25 free fermions in a polyomino of 16 squares

· A · · ·
B C D E F
G H I J K
L M N O P

A to P are unit squares. Spinless fermions fill the lowest 25 levels λₙ of the continuum −∇² in their union, which has hard walls. Bound each level and the total energy. Which level is sin πx sin πy?

Bounds are rounded outwards (lower ones down, upper ones up). Gaps and percentages come from the printed bounds.

With area 16, the Li–Yau bound on the sum is 2π×25²/16 ≥ 245.4. Cutting the region into rectangles, and freeing each side that isn't entirely wall, lowers every level. A rectangle's levels are π² times the sum of (half-waves/length)² along x and y:

piece | size | hard on | levels/π²
A | 1×1 | left, right, top | 1 + (1/2)² = 5/4; too high: 1 + (3/2)² = 13/4
BCDEFGHIJKLMNOP | 5×3 | left, right, bottom | (1/5)² + (1/6)² = 61/900; (2/5)² + (1/6)² = 169/900; (1/5)² + (1/2)² = 29/100; (3/5)² + (1/6)² = 349/900; (2/5)² + (1/2)² = 41/100; (3/5)² + (1/2)² = 61/100; (4/5)² + (1/6)² = 601/900; (1/5)² + (5/6)² = 661/900; (2/5)² + (5/6)² = 769/900; (4/5)² + (1/2)² = 89/100; 1 + (1/6)² = 37/36; (3/5)² + (5/6)² = 949/900; 1 + (1/2)² = 5/4; (4/5)² + (5/6)² = 1201/900; (1/5)² + (7/6)² = 1261/900; (6/5)² + (1/6)² = 1321/900; (2/5)² + (7/6)² = 1369/900; (6/5)² + (1/2)² = 169/100; 1 + (5/6)² = 61/36; (3/5)² + (7/6)² = 1549/900; (7/5)² + (1/6)² = 1789/900; (4/5)² + (7/6)² = 1801/900; (6/5)² + (5/6)² = 1921/900; (7/5)² + (1/2)² = 221/100; too high: (1/5)² + (3/2)² = 229/100

Hard partitions raise every level:

piece | size | levels/π²
A | 1×1 | 1 + 1 = 2; too high: 1 + 2² = 5
BCDEFGHIJKLMNOP | 5×3 | (1/5)² + (1/3)² = 34/225; (2/5)² + (1/3)² = 61/225; (3/5)² + (1/3)² = 106/225; (1/5)² + (2/3)² = 109/225; (2/5)² + (2/3)² = 136/225; (4/5)² + (1/3)² = 169/225; (3/5)² + (2/3)² = 181/225; (1/5)² + 1 = 26/25; (4/5)² + (2/3)² = 244/225; 1 + (1/3)² = 10/9; (2/5)² + 1 = 29/25; (3/5)² + 1 = 34/25; 1 + (2/3)² = 13/9; (6/5)² + (1/3)² = 349/225; (4/5)² + 1 = 41/25; (1/5)² + (4/3)² = 409/225; (6/5)² + (2/3)² = 424/225; (2/5)² + (4/3)² = 436/225; 1 + 1 = 2; (7/5)² + (1/3)² = 466/225; (3/5)² + (4/3)² = 481/225; (7/5)² + (2/3)² = 541/225; (4/5)² + (4/3)² = 544/225; (6/5)² + 1 = 61/25; too high: (8/5)² + (1/3)² = 601/225

Crouzeix–Raviart levels μₙ on triangles of diameter at most h give 1/λₙ ≤ 1/μₙ + (0.1893h)² (Liu). This proves λ₂₈ ≥ 26.8, which lets the Lehmann–Goerisch method turn 27 piecewise polynomial Ritz functions into lower bounds. Level by level, there are four lower bounds and two upper ones:

n | ≥ cut | ≥ enclosing 5×4 box | ≥ Liu | ≥ Lehmann | ≤ Ritz | ≤ partitioned
1 | 0.66 | 1.01 | 1.45 | 1.4581 | 1.4582 | 1.50
2 | 1.85 | 2.19 | 2.62 | 2.6300 | 2.6301 | 2.68
3 | 2.86 | 2.86 | 4.56 | 4.5894 | 4.5895 | 4.65
4 | 3.82 | 4.04 | 4.63 | 4.6555 | 4.6556 | 4.79
5 | 4.04 | 4.16 | 5.72 | 5.7694 | 5.7695 | 5.97
6 | 6.02 | 5.94 | 7.34 | 7.3889 | 7.3890 | 7.42
7 | 6.59 | 6.02 | 7.82 | 7.8923 | 7.8924 | 7.94
8 | 7.24 | 6.93 | 9.31 | 9.4346 | 9.4348 | 10.27
9 | 8.43 | 7.13 | 10.51 | 10.6166 | 10.6167 | 10.71
10 | 8.78 | 8.78 | 10.78 | 10.8847 | 10.8848 | 10.97
11 | 10.14 | 9.10 | 10.97 | 11.0812 | 11.0813 | 11.45
12 | 10.40 | 10.26 | 13.03 | 13.2031 | 13.2033 | 13.43
13 | 12.33 | 10.48 | 13.53 | 13.7129 | 13.7130 | 14.26
14 | 12.33 | 11.44 | 14.49 | 14.7099 | 14.7101 | 15.31
15 | 13.17 | 11.86 | 15.13 | 15.3102 | 15.3106 | 16.19
16 | 13.82 | 12.33 | 15.98 | 16.2487 | 16.2489 | 17.95
17 | 14.48 | 13.42 | 17.86 | 18.0999 | 18.1008 | 18.60
18 | 15.01 | 14.82 | 18.25 | 18.5646 | 18.5652 | 19.13
19 | 16.67 | 15.42 | 18.89 | 19.1894 | 19.1904 | 19.74
20 | 16.72 | 15.81 | 19.35 | 19.7391 | 19.7393 | 19.74
21 | 16.98 | 16.18 | 20.11 | 20.4164 | 20.4188 | 20.45
22 | 19.61 | 16.67 | 20.58 | 20.9764 | 20.9782 | 21.10
23 | 19.75 | 17.00 | 22.94 | 23.4609 | 23.4652 | 23.74
24 | 21.06 | 18.97 | 23.23 | 23.7243 | 23.7296 | 23.87
25 | 21.81 | 19.73 | 23.37 | 23.9179 | 23.9214 | 24.09

Below, bracketing sums the cut and partitioned columns, and the finer Liu row and the last row sum theirs. The other rows are separate runs. Rows with a polynomial degree use Lehmann–Goerisch and Ritz, on meshes that are plain or graded towards the re-entrant corners. Liu's totals are compared with the last upper bound.

method | size | total ≥ | total ≤ | gap/upper | time
bracketing | 2 and 2 pieces | 284 | 346 | 18% | –
Liu, h = 0.50 | 366 edges | 271.3 | – | 20% | 70 ms
Liu, h = 0.13 | 6072 edges | 332.4 | – | 1.6% | 0.9 s
degree 2 | 111 functions | no bound, as Ritz value 27 is 31.46 | 368.3 | – | 9 ms
degree 3 | 262 functions | no bound, as Ritz value 27 is 26.96 | 339.9 | – | 20 ms
degree 3, graded | 466 functions | no bound, as Ritz value 27 is 26.95 | 339.5 | – | 30 ms
degree 5, graded | 1916 functions | 337.674 | 337.697 | 0.0068% | 0.2 s

The function sin πx sin πy vanishes on every grid line, so 2π² = 19.739… is an exact level. Only the enclosure of λ₂₀ contains it, so it is that level, and simple. It has 16 nodal domains, where Courant's theorem allows 20.